Quantum free energy of scalar vibrations on a three-dimensional net with coordination 4, 5 and 6 at T = 1/2

The infinite net has sites A, B, C and D in each cell (r₁,r₂,r₃). The bonds are A–A(0,0,1), A–C, A–C(0,−1,0), A–D, A–D(0,−1,0), B–B(0,0,1), B–C, B–D(−1,0,0), C–C(0,0,1), D–D(0,0,1) and their translates, where a bare letter means cell 0. Each site has one displacement u, with mass 4 on A and 1 on B, C, D. Bonds have energy ½κ(u − u′)², with κ = 1 on every bond. With ħ and Boltzmann's constant 1, bound W, the excess of the quantum over the classical free energy per mode.

Bounds are rounded outwards (lower ones down, upper ones up), and the gaps between them come from the printed numbers.

W is the mean of g = T ln(sinh y/y), y = √x, over the eigenvalues x = ω² of D, the matrix of force constants with each row divided by the mass of its site. As a sum of T ln(1 + x/ν²) over Matsubara frequencies ν, g(x) has derivatives of alternating sign. The absolute entries of D map the site weights (1, 4, 4, 4) to (6, 32, 34, 34), at most 17/2 times as much, so x ≤ 17/2.

Site A has two springs to mass 4 and four springs to mass 1, so Dᵢᵢ = 3/2 and (D²)ᵢᵢ = (3/2)² + 2×1/16 + 4×1/4 = 27/8.
Site B has four springs to mass 1, so Dᵢᵢ = 4 and (D²)ᵢᵢ = 4² + 4×1 = 20.
Each of the two sites C and D has two springs to mass 4 and three springs to mass 1, so Dᵢᵢ = 5 and (D²)ᵢᵢ = 5² + 2×1/4 + 3×1 = 57/2.

For k = 0, 1, …, the moments mₖ = ⟨xᵏ⟩ begin 1, 31/8, 643/32, 7607/64, 386979/512, 5158733/1024, 142229063/4096. The means of (17/2 − x)xᵏ begin 37/8, 411/32, 831/16, 130297/512, 709955/512, 33167859/4096.

A Gauss, Radau or Lobatto rule replaces the spectrum by a few weighted nodes with the same moments up to order K, fixing none, one or both ends of x's range as nodes. The others are the roots of a polynomial that is orthogonal under the weight which vanishes at those ends. The rule integrates a Hermite interpolant of g, whose remainder has one sign, so rules with a node at 0 give lower bounds and the others upper bounds.
K = 1: Lobatto gives (37/68) g(0) + (31/68) g(17/2), so W ≥ 0.261.
   Gauss gives g(31/8), so W ≤ 0.290.
K = 2: Radau gives (325/1286) g(0) + (961/1286) g(643/124), so W ≥ 0.2804.
   Radau gives 0.8081 g(411/148) + (325/1694) g(17/2) ≈ 0.1722 + 0.1103, so W ≤ 0.2825.
K = 3: Lobatto gives 0.1705 g(0) + 0.71275 g(554/137) + 0.116798 g(17/2) ≈ 0 + 0.214216 + 0.067121, so W ≥ 0.28133.
   Gauss, from the roots of 1040x² − 8396x + 11637, gives 0.53575 g(1.7773) + 0.46425 g(6.2958) ≈ 0.07512 + 0.20646, so W ≤ 0.28158.
K = 4: Radau, from the roots of 930960x² − 8854988x + 17361701, gives 0.1011 g(0) + 0.5498649 g(2.763667) + 0.3490448 g(6.748007) ≈ 0 + 0.1166706 + 0.1648127, so W ≥ 0.281483.
   Radau, from the roots of 1232880x² − 8354644x + 9356163, gives 0.42756 g(1.4156) + 0.5084231 g(5.360942) + 0.0640144 g(17/2) ≈ 0.048251 + 0.196470 + 0.036788, so W ≤ 0.281509.

Gaps are relative to the last row's midpoint, W ≈ 0.281.
K | W ≥ | W ≤ | gap/W
5 | 0.2814957 | 0.2814989 | 0.0011%
6 | 0.28149776 | 0.28149812 | 0.00013%
7 | 0.281497910 | 0.281497957 | 1.7×10⁻⁵%
These rules and 16 exact moments took 0.1 s. The Wigner–Kirkwood series begins with about 0.32292 − 0.055816 + 0.020963 − 0.0099976 ≈ 0.2781. At K = 6, knowing only x ≤ 17 gives W ≤ 0.28149837, and having no ceiling W ≤ 0.28149888, which multiply the gap by 1.7 and 3.1.

The derivatives of √x and ln x alternate too, so the K = 7 rules put the zero-point energy per mode at 0.9284 ≤ ⟨ω⟩/2 ≤ 0.9336. For the classical free energy T⟨ln(ω/T)⟩ they give only the upper bound 0.6254, since the lower rule has a node at ω = 0.